Positive operators on three qubits: is (A + B)² ≥ A²?

X, Y, Z are Pauli matrices, and a string is a product of them. Show that A and B are nonnegative, and decide whether (A + B)² ≥ A², as it would be for numbers.
  (a) A = 9 − 3X₁Z₂ + 2Z₁X₃ + 4Z₂X₃; B = 10 − 4Z₂X₃ + 4Y₁Y₃ + 4Y₂Y₃
  (b) A = 6 + 2X₁Z₂ + Z₁X₃ − 3Z₂X₃; B = 7 − 2Z₂X₃ + 3Y₁Y₃ − 3Y₂Y₃
  (c) A = 7 − 3X₁Z₂ − 4Z₁X₃ + 2Z₂X₃; B = 5 − Z₂X₃ − Y₁Y₃ + 3Y₂Y₃

Bounds are rounded outwards (lower ones down, upper ones up).

(a) A sum Σ aP of mutually anticommuting strings squares to Σ a², so it is at least −√(Σ a²). Splitting the terms into such groups,
  −3X₁Z₂ + 2Z₁X₃ ≥ −√(9 + 4) = −√13
  4Z₂X₃ ≥ −4
and A ≥ 5 − √13 ≥ 1.39. Likewise
  −4Z₂X₃ + 4Y₁Y₃ ≥ −√(16 + 16) = −4√2
  4Y₂Y₃ ≥ −4
and B ≥ 6 − 4√2 ≥ 0.34. If A and B commuted, that would settle it. But AB − BA = −24iZ₁Z₂Y₃ + 24iX₁X₂Y₃ + 16iZ₁Y₂Z₃ + 32iY₁Z₂Z₃.

Anticommuting pairs drop out of the symmetric product: AB + BA = 148 + 24X₁X₃ − 60X₁Z₂ − 16Z₁Z₂ + 16X₁Z₃ + 40Z₁X₃ + 32X₂Z₃ + 8Z₂X₃ + 72Y₁Y₃ + 72Y₂Y₃, and B² = 148 − 32X₂Z₃ − 80Z₂X₃ + 32Y₁Y₂ + 80Y₁Y₃ + 80Y₂Y₃. The question is whether M = (A + B)² − A² = AB + BA + B² = 296 + 4H is nonnegative, where H = 6X₁X₃ − 15X₁Z₂ − 4Z₁Z₂ + 4X₁Z₃ + 10Z₁X₃ − 18Z₂X₃ + 38Y₁Y₃ + 38Y₂Y₃ + 8Y₁Y₂.

Take the state (unnormalized, with Z = 1 on ↑):
  2|↑↑↑⟩ + 6|↑↑↓⟩ − 6|↑↓↑⟩ + 4|↑↓↓⟩ − 5|↓↑↑⟩ − 5|↓↓↓⟩ on sites 1, 2 and 3, with ⟨X₁Z₂⟩ = ⟨X₁Z₃⟩ = 10/71, ⟨X₁X₃⟩ = 0, ⟨Y₁Y₂⟩ = 60/71, ⟨Y₁Y₃⟩ = −60/71, ⟨Z₁Z₂⟩ = −6/71, ⟨Z₁X₃⟩ = −12/71, ⟨Y₂Y₃⟩ = −69/71, ⟨Z₂X₃⟩ = 36/71
This gives ⟨H⟩ = −15·(10/71) − 4·(−6/71) + 4·(10/71) + 10·(−12/71) − 18·(36/71) + 38·(−60/71) + 38·(−69/71) + 8·(60/71) = −5276/71 ≤ −74.3098. Then ⟨M⟩ = 296 + 4·(−5276/71) = −88/71 ≤ −1.2394, so the inequality is false. M's least eigenvalue (uncertified) is about −1.578.

(b) Grouping the terms,
  2X₁Z₂ + Z₁X₃ ≥ −√(4 + 1) = −√5
  −3Z₂X₃ ≥ −3
and A ≥ 3 − √5 ≥ 0.76. Likewise
  −2Z₂X₃ + 3Y₁Y₃ ≥ −√(4 + 9) = −√13
  −3Y₂Y₃ ≥ −3
and B ≥ 4 − √13 ≥ 0.39. But AB − BA = 12iZ₁Z₂Y₃ + 12iX₁X₂Y₃ − 6iZ₁Y₂Z₃ − 18iY₁Z₂Z₃.

Now AB + BA = 96 − 8X₁X₃ + 28X₁Z₂ − 4Z₁Z₂ + 6X₁Z₃ + 14Z₁X₃ + 18X₂Z₃ − 66Z₂X₃ + 36Y₁Y₃ − 36Y₂Y₃, and B² = 71 + 12X₂Z₃ − 28Z₂X₃ − 18Y₁Y₂ + 42Y₁Y₃ − 42Y₂Y₃. The question is whether M = AB + BA + B² = 167 + 2H is nonnegative, where H = −4X₁X₃ + 14X₁Z₂ − 2Z₁Z₂ + 3X₁Z₃ + 7Z₁X₃ + 15X₂Z₃ − 47Z₂X₃ + 39Y₁Y₃ − 39Y₂Y₃ − 9Y₁Y₂.

Take the state:
  2|↑↑↑⟩ − 3|↑↑↓⟩ − |↑↓↑⟩ − 3|↑↓↓⟩ + 6|↓↑↑⟩ + 6|↓↑↓⟩ + 5|↓↓↑⟩ − 5|↓↓↓⟩ on sites 1, 2 and 3, with ⟨X₁Z₂⟩ = ⟨X₁X₃⟩ = −32/145, ⟨X₁Z₃⟩ = 4/29, ⟨Y₁Y₂⟩ = −98/145, ⟨Y₁Y₃⟩ = −20/29, ⟨Z₁Z₂⟩ = −19/145, ⟨Z₁X₃⟩ = −28/145, ⟨X₂Z₃⟩ = 98/145, ⟨Y₂Y₃⟩ = 138/145, ⟨Z₂X₃⟩ = 104/145
This gives ⟨H⟩ = −4·(−32/145) + 14·(−32/145) − 2·(−19/145) + 3·(4/29) + 7·(−28/145) + 15·(98/145) − 47·(104/145) + 39·(−20/29) − 39·(138/145) − 9·(−98/145) ≤ −84.3862. Then ⟨M⟩ ≤ 167 + 2·(−84.3862) = −1.7724, so the inequality is false. M's least eigenvalue is about −2.110.

(c) Grouping the terms,
  −3X₁Z₂ − 4Z₁X₃ ≥ −√(9 + 16) = −5
  2Z₂X₃ ≥ −2
and A ≥ 0. Likewise
  −Z₂X₃ − Y₁Y₃ ≥ −√(1 + 1) = −√2
  3Y₂Y₃ ≥ −3
and B ≥ 2 − √2 ≥ 0.58. But AB − BA = 6iZ₁Z₂Y₃ + 18iX₁X₂Y₃ − 24iZ₁Y₂Z₃ − 4iY₁Z₂Z₃.

Now AB + BA = 66 + 6X₁X₃ − 30X₁Z₂ + 8Z₁Z₂ + 8X₁Z₃ − 40Z₁X₃ + 12X₂Z₃ + 6Z₂X₃ − 14Y₁Y₃ + 42Y₂Y₃, and B² = 36 − 6X₂Z₃ − 10Z₂X₃ − 6Y₁Y₂ − 10Y₁Y₃ + 30Y₂Y₃. The question is whether M = AB + BA + B² = 102 + 2H is nonnegative, where H = 3X₁X₃ − 15X₁Z₂ + 4Z₁Z₂ + 4X₁Z₃ − 20Z₁X₃ + 3X₂Z₃ − 2Z₂X₃ − 12Y₁Y₃ + 36Y₂Y₃ − 3Y₁Y₂.

Take the state:
  6|↑↑↑⟩ + |↑↓↑⟩ + 7|↑↓↓⟩ + |↓↑↑⟩ − 7|↓↑↓⟩ + 7|↓↓↑⟩ − 4|↓↓↓⟩ on sites 1, 2 and 3, with ⟨X₁Z₂⟩ = 18/67, ⟨X₁X₃⟩ = 2/67, ⟨X₁Z₃⟩ = 82/201, ⟨Y₁Y₂⟩ = −60/67, ⟨Y₁Y₃⟩ = 190/201, ⟨Z₁Z₂⟩ = 1/201, ⟨Z₁X₃⟩ = 28/67, ⟨X₂Z₃⟩ = −10/67, ⟨Y₂Y₃⟩ = −58/67, ⟨Z₂X₃⟩ = 28/201
This gives ⟨H⟩ = 3·(2/67) − 15·(18/67) + 4·(1/201) + 4·(82/201) − 20·(28/67) + 3·(−10/67) − 2·(28/201) − 12·(190/201) + 36·(−58/67) − 3·(−60/67) = −3430/67 ≤ −51.1940. Then ⟨M⟩ = 102 + 2·(−3430/67) = −26/67 ≤ −0.3880, so the inequality is false. M's least eigenvalue is about −0.648.